Forces and potentials from energy bounds for ¹A₁′, ³E′ and ¹E′ in Be₃¹⁰⁺ (equilateral triangle, R = 0.4 bohr)

Two electrons move in the continuum around fixed nuclei: Be(1), Be(2) and Be(3) form an equilateral triangle of side R, where R = 0.4. In atomic units Ĥ = h₁ + h₂ + 1/r₁₂, with h = −∇²/2 − 4/r_Be(1) − 4/r_Be(2) − 4/r_Be(3). Energies omit the nuclear repulsion, 3·16/0.4 = 120. The point group is D3h, with Be(1) at (0.23, 0, 0), Be(2) at (−0.12, 0.20, 0) and Be(3) at (−0.12, −0.20, 0). In each of the sectors ¹A₁′ (totally symmetric), ³E′ (transforming like x) and ¹E′, the levels are E₀ ≤ E₁ ≤ …, with each multiplet counted once. What does an enclosure of E₀ prove about the exact state?

Bounds are rounded outwards (lower ones and ρ down, upper ones up), and the factor 2λ + 2c − s is rounded up. Relative widths come from the printed numbers.

Certified lower bounds on the levels of h include −31.447 (1a₁′), −18.301 (1e′), −11.474 (2a₁′), −8.533 (2e′), −7.749 (3e′) and −7.707 (3a₁′). Their sums bound the levels of Ĥ, as the repulsion is positive. Bazley's projection, 1/r₁₂ ≥ (Q r₁₂ Q)⁻¹ with Q spanned by the pairs of 39 orbitals, restores part of it:

sector | some low configurations without repulsion | Bazley's E₀ ≥ | Bazley's E₁ ≥
¹A₁′ | (1a₁′)² −62.894, 1a₁′ 2a₁′ −42.921, 1a₁′ 3a₁′ −39.154 | −59.983 | −41.395
³E′ | 1a₁′ 1e′ −49.748, 1a₁′ 2e′ −39.980, 1a₁′ 3e′ −39.196 | −47.845 | −38.738
¹E′ | 1a₁′ 1e′ −49.748, 1a₁′ 2e′ −39.980, 1a₁′ 3e′ −39.196 | −47.083 | −38.695

A normalized ψ of K correlated Gaussians has λ = ⟨Ĥ⟩ and r = (Ĥ − λ)ψ. Even with half its kinetic energy, h is certified to stay above −42. So with T the electrons' kinetic energy and any s > 0, Ĥ + c ≥ (T + s)/2 for c = 84 + s/2. Given ρ ≤ E₁ and μ ≥ ⟨r|(Ĥ + c)⁻¹|r⟩, the weighted Temple inequality bounds λ − E₀ by ε = μ(ρ + c)/(ρ − λ). Where Bazley's bound on E₀ is closer, ε is the distance to that. The part χ of ψ orthogonal to the exact state lies above ρ and has ⟨χ|Ĥ − E₀|χ⟩ ≤ ε, so ‖χ‖² ≤ b = ε/(ρ − λ) and ⟨χ|T|χ⟩ ≤ τ = 2ε + (2λ + 2c − s)b. By hydrogen's inequality ⟨χ|1/r|χ⟩ ≤ ‖χ‖‖∇χ‖, its 1/r₁₂ is at most √(bτ), and its Σ1/r over both electrons twice that. For an operator A ≥ 0, √⟨A⟩ obeys the triangle inequality, so the exact mean lies between the two values (√⟨ψ|A|ψ⟩ ± √⟨χ|A|χ⟩)², once the larger is divided by 1 − b. Each step is rounded outwards, with μ covering the rounding of λ, and each ± has one more unit in its last digit for the rounding of the root before it. Each Σ1/r is averaged over equivalent centres.

¹A₁′ has ρ = −41.4, s = 20 and c = 94. Some smaller bases give:

K | λ | μ | ε | b | τ | √(T in ψ) ± √τ | exact T
16 | −59.7978 | 0.00487 | 0.0140 | 0.000761 | 0.0649 | 4.993 ± 0.256 | [22.4, 27.6]
32 | −59.79952 | 0.000438 | 0.00126 | 6.85×10⁻⁵ | 0.00584 | 4.9931 ± 0.0766 | [24.1, 25.8]
64 | −59.7996700 | 2.97×10⁻⁵ | 0.0000850 | 4.62×10⁻⁶ | 0.000394 | 4.9931 ± 0.0200 | [24.73, 25.14]

At K = 128 (30 s), λ = −59.7996787 and μ = 3.68×10⁻⁶. Rounding up, ε = 0.0000106, b = 0.0000106/18.3996787 = 5.77×10⁻⁷, τ = 2·0.0000106 + 48.41·5.77×10⁻⁷ = 4.92×10⁻⁵ and √(bτ) = 5.33×10⁻⁶.

A | mean in ψ | its root ± √(bound in χ) | exact mean | relative width
T | 24.931123 | 4.99311 ± 0.00703 | [24.86, 25.01] | 0.60%
1/r₁₂ | 3.001236 | 1.73241 ± 0.00232 | [2.993, 3.010] | 0.57%
Σ1/r_Be(1) | 7.311003 | 2.70389 ± 0.00328 | [7.293, 7.329] | 0.49%

³E′ has ρ = −38.74, s = 20 and c = 94. Some smaller bases give:

K | λ | μ | ε | b | τ | √(T in ψ) ± √τ | exact T
32 | −47.8064 | 0.00344 | 0.0210 | 0.00232 | 0.210 | 5.356 ± 0.460 | [23.9, 34.0]
64 | −47.80762 | 0.000392 | 0.00239 | 0.000264 | 0.0239 | 5.356 ± 0.156 | [27.0, 30.4]
128 | −47.807753 | 4.38×10⁻⁵ | 0.000267 | 2.95×10⁻⁵ | 0.00267 | 5.3558 ± 0.0518 | [28.1, 29.3]

At K = 256 (110 s), λ = −47.8077668 and μ = 7.09×10⁻⁶. Rounding up, ε = 0.0000433, b = 0.0000433/9.0677668 = 4.78×10⁻⁶, τ = 2·0.0000433 + 72.39·4.78×10⁻⁶ = 0.000433 and √(bτ) = 4.55×10⁻⁵.

A | mean in ψ | its root ± √(bound in χ) | exact mean | relative width
T | 28.68487 | 5.3558 ± 0.0210 | [28.46, 28.92] | 1.6%
1/r₁₂ | 1.908581 | 1.38151 ± 0.00676 | [1.889, 1.928] | 2.0%
Σ1/r_Be(1) | 6.533434 | 2.55606 ± 0.00955 | [6.484, 6.583] | 1.5%

¹E′ has ρ = −38.7, s = 20 and c = 94. Some smaller bases give:

K | λ | μ | ε | b | τ | √(T in ψ) ± √τ | exact T
32 | −46.8785 | 0.00424 | 0.0287 | 0.00351 | 0.319 | 5.258 ± 0.566 | [22, 35]
64 | −46.88000 | 0.000521 | 0.00353 | 0.000432 | 0.0392 | 5.258 ± 0.199 | [25.5, 29.8]
128 | −46.880178 | 5.96×10⁻⁵ | 0.000403 | 4.93×10⁻⁵ | 0.00447 | 5.2579 ± 0.0670 | [26.9, 28.4]

At K = 256 (110 s), λ = −46.8801972 and μ = 1.05×10⁻⁵. Rounding up, ε = 0.0000710, b = 0.0000710/8.1801972 = 8.68×10⁻⁶, τ = 2·0.0000710 + 74.24·8.68×10⁻⁶ = 0.000787 and √(bτ) = 8.27×10⁻⁵.

A | mean in ψ | its root ± √(bound in χ) | exact mean | relative width
T | 27.64581 | 5.2579 ± 0.0282 | [27.34, 27.95] | 2.2%
1/r₁₂ | 2.734691 | 1.65369 ± 0.00911 | [2.704, 2.765] | 2.2%
Σ1/r_Be(1) | 6.43839 | 2.5374 ± 0.0130 | [6.37, 6.51] | 2.2%

The total energy E is E₀ ∈ [λ − ε, λ] plus the centres' own 120. The virial theorem gives the force on a uniform stretch, −R dE/dR = E + ⟨T⟩:

state | E | E + ⟨T⟩ | dE/dR | the frame tends to
¹A₁′ | [60.2003, 60.2004] | [85.0603, 85.2104] | [−213.03, −212.65] | expand
³E′ | [72.1921, 72.1923] | [100.6521, 101.1123] | [−252.8, −251.6] | expand
¹E′ | [73.1197, 73.1199] | [100.4597, 101.0699] | [−252.7, −251.1] | expand

The exact means are ordered (with overlapping ones in braces) as follows.
T: ¹A₁′ < ¹E′ < ³E′
1/r₁₂: ³E′ < ¹E′ < ¹A₁′
Σ1/r_Be(1): {¹E′, ³E′} < ¹A₁′